Gap of a valence-bond solid of spins 3, 5/2 and 7/2

An infinite chain repeats the sites A, B, C, of spins 3, 5/2, 7/2. H = Σhᵢ has 3P(9/2) + 3P(11/2) on AB, 3P(4) + P(5) + 3P(6) on BC and 2P(7/2) + 3P(9/2) + P(11/2) + 2P(13/2) on CA, where P(J) projects two neighbours on total spin J. Bound the bulk gap Δ.

All bounds are rounded outwards (lower ones down, upper ones up). The percentage width comes from the printed bounds, as does the percentage after “at least”, which is rounded down.

The ground state Ω has n = 2, 3, 4 spin-½ singlets on AB, BC, CA, which caps J at 7/2, 3, 5/2, and is unique by the AKLT argument. With x = Sᵢ·Sᵢ₊₁:
AB: J = 1/2, 3/2, 5/2, 7/2, 9/2, 11/2 has x = −10, −17/2, −6, −5/2, 2, 15/2, so h = −(x + 10)(2x + 17)(x + 6)(2x + 5)(4x − 33)/151200
BC: J = 1, 2, 3, 4, 5, 6 has x = −45/4, −37/4, −25/4, −9/4, 11/4, 35/4
CA: J = 1/2, 3/2, 5/2, 7/2, 9/2, 11/2, 13/2 has x = −27/2, −12, −19/2, −6, −3/2, 4, 21/2

Upper bounds. The single mode ΣuᵢSᵢᶻΩ is orthogonal to Ω. Sᵢᶻ raises a bond's total spin J by at most 1, so the bond costs K|uᵢ − uᵢ₊₁|², with K the product of the top J's probability, the mean squared matrix element and the first penalty. Correlations are ⟨SᵢᶻSⱼᶻ⟩ = (Sᵢ+1)(Sⱼ+1)/3 times −n/(n+2) for each bond between.
bond | J: probability | squared element | K | −n/(n+2)
AB | 1/2: 1/5, 3/2: 8/25, 5/2: 54/175, 7/2: 6/35 | 7/2 → 9/2: 55/54 | 11/21 | −1/2
BC | 1: 2/5, 2: 2/5, 3: 1/5 | 3 → 4: 165/112 | 99/112 | −3/5
CA | 1/2: 5/14, 3/2: 3/7, 5/2: 3/14 | 5/2 → 7/2: 44/21 | 44/49 | −2/3
For uᵢ = (−1)ⁱ a cell has energy 5423/588 and squared norm 115/2, so Δ ≤ 0.161. Multiplying uᵢ by 3, 2, 2 on A, B, C changes these to 7304/147 and 940/3, so Δ ≤ 0.159. Optimizing a plane wave that alters Ω's matrix-product tensors on 1, 2 sites (35, 211 parameters, 0.2 s) gives Δ ≤ 0.159, 0.102 at a phase per cell of π. On 1 site, waves with Sᶻ = 0, 1, 2 give 0.159, 0.159, 0.436.

On three sites the penalized spins of the two bonds overlap by 6j symbols. The lowest sectors of h₁ + h₂ with several states in which both bonds can be penalized:
sites | total spin | bond spins | overlaps | least nonzero level
ABC | 2 | 9/2,11/2 × 4,5 | [[89√330/4620,4√55/385], [√(3/770),1/√13860]] | 0.9876
ABC | 3 | 9/2,11/2 × 4,5,6 | [[74√3/231,43√22/924,√910/924], [√195/77,√1430/924,√14/924]] | 0.8126
ABC | 4 | 9/2,11/2 × 4,5,6 | [[6√65/77,109√110/2772,5√70/396], [5√273/231,5√462/924,√6/132]] | 0.3584
ABC | 5 | 9/2,11/2 × 4,5,6 | [[29√210/924,√385/33,5√10/66], [5√6/22,5√11/66,√14/66]] | 672E⁵ − 8736E⁴ + 40020E³ − 76860E² + 53443E − 3549 = 0, E = 0.07398
BCA | 2 | 4,5 × 7/2,9/2 | [[17√15/105,√30/21], [8√10/105,√5/42]] | 0.5870
BCA | 3 | 4,5,6 × 7/2,9/2,11/2 | [[13√330/462,74√3/231,√195/77], [5√5/21,43√22/924,√1430/924], [√1001/231,√910/924,√14/924]] | 0.09385
BCA | 4 | 4,5,6 × 7/2,9/2,11/2,13/2 | [[−43√30/2310,179√15/1155,17√105/385,√42/66], [47√2145/3465,101√4290/13860,167√30030/180180,√3003/2574], [√1365/99,√2730/396,7√390/5148,√39/2574]] | 0.6547
BCA | 5 | 4,5,6 × 7/2,9/2,11/2,13/2 | [[−47√195/1155,19√210/2310,67√195/1430,9√91/286], [√1430/165,√385/30,√(88/585),√(7/858)], [√455/33,7√10/66,2√455/429,√39/429]] | 1.255
CAB | 2 | 7/2,9/2 × 9/2,11/2 | [[47√22/462,√(8/693)], [10√11/231,√77/462]] | 4116E⁴ − 45276E³ + 178535E² − 294063E + 164439 = 0, E = 1.169
CAB | 3 | 7/2,9/2,11/2 × 9/2,11/2 | [[2√110/33,4√286/231], [85/231,5√65/462], [5√65/462,1/77]] | 0.4992
CAB | 4 | 7/2,9/2,11/2,13/2 × 9/2,11/2 | [[38√78/693,4√910/231], [65√39/693,5√455/462], [277√273/18018,√65/143], [√2730/1287,√26/858]] | 0.1035
CAB | 5 | 7/2,9/2,11/2,13/2 × 9/2,11/2 | [[−√182/462,2√130/33], [20/33,5√35/66], [31√182/858,2√130/143], [√390/143,√546/858]] | 0.8351
Over all sectors, listed or not, the nonzero levels are at least 0.0739 on ABC; 0.0938 on BCA; 0.1034 on CAB. As H² ≥ Σ(hᵢ + hᵢ₊₁)² − Σhᵢ², and h² is at most its largest weight times h, H² ≥ γH holds with γ, set by BC, equal to 0.0739 + 0.0938 − 3, which is not positive.

Lower bounds. Let εₘ be the least nonzero level of m consecutive terms with open ends. Terms more than 1 apart commute, so their products are ≥ 0, and ‖h‖ ≤ 3. Squaring the block and adding its translates, as Knabe did, then gives Δ ≥ (mεₘ − 3)/(m − 1), which no length below makes positive. More flexibly, a semidefinite program makes Σᵢⱼhᵢhⱼ/(m − |i − j|) − γΣhᵢ/m + Y⊗1 − 1⊗Y ≥ 0 on the block, where Y acts on the excited states of m − 1 terms, within each total spin. Over all translates Y cancels and only distant products are missing, so H² ≥ γH and Δ ≥ γ.
m | largest matrix | εₘ ≥ | its total spin and sites | unknowns in Y | γ | seconds
2 | 6 | 0.0739 | 5, ABC | 9 | fails (≈ −2.2) | 0.1
3 | 34 | 0.0713 | 2, ABCA | 252 | fails (≈ −0.29) | 0.9
4 | 198 | 0.0868 | 9/2, ABCAB | 8119 | 0.0354 | 114

What mattered at m = 4. Each version of that inequality is limited by a worst block state (uncertified), whose products at distance 0, 1, … add up to about the best γ, in units of its energy. With Y = 0 it has 17, 38, 35, 10% of its energy on successive terms, whereas Y forces equal shares, on average over where the block starts.
version | % of its energy in the leading parts of h | products by distance | γ
Y = 0 | CA(7/2): 32, BC(4): 31, AB(9/2): 21, BC(5): 6, the rest: 10 | 2.542, −3.336, 0.267, 0.015 | none
no products beyond distance 1 | AB(9/2): 22, CA(7/2): 22, BC(4): 21, CA(9/2): 13, the rest: 22 | 2.550, −3.332 | none
full | CA(7/2): 32, BC(4): 22, AB(9/2): 22, BC(5): 10, the rest: 14 | 2.4742, −2.8849, 0.4263, 0.0199 | 0.0354

So 0.0354 ≤ Δ ≤ 0.102, a width of 65% of the upper bound. The bound from the best explicit u above is too high by at least 55%.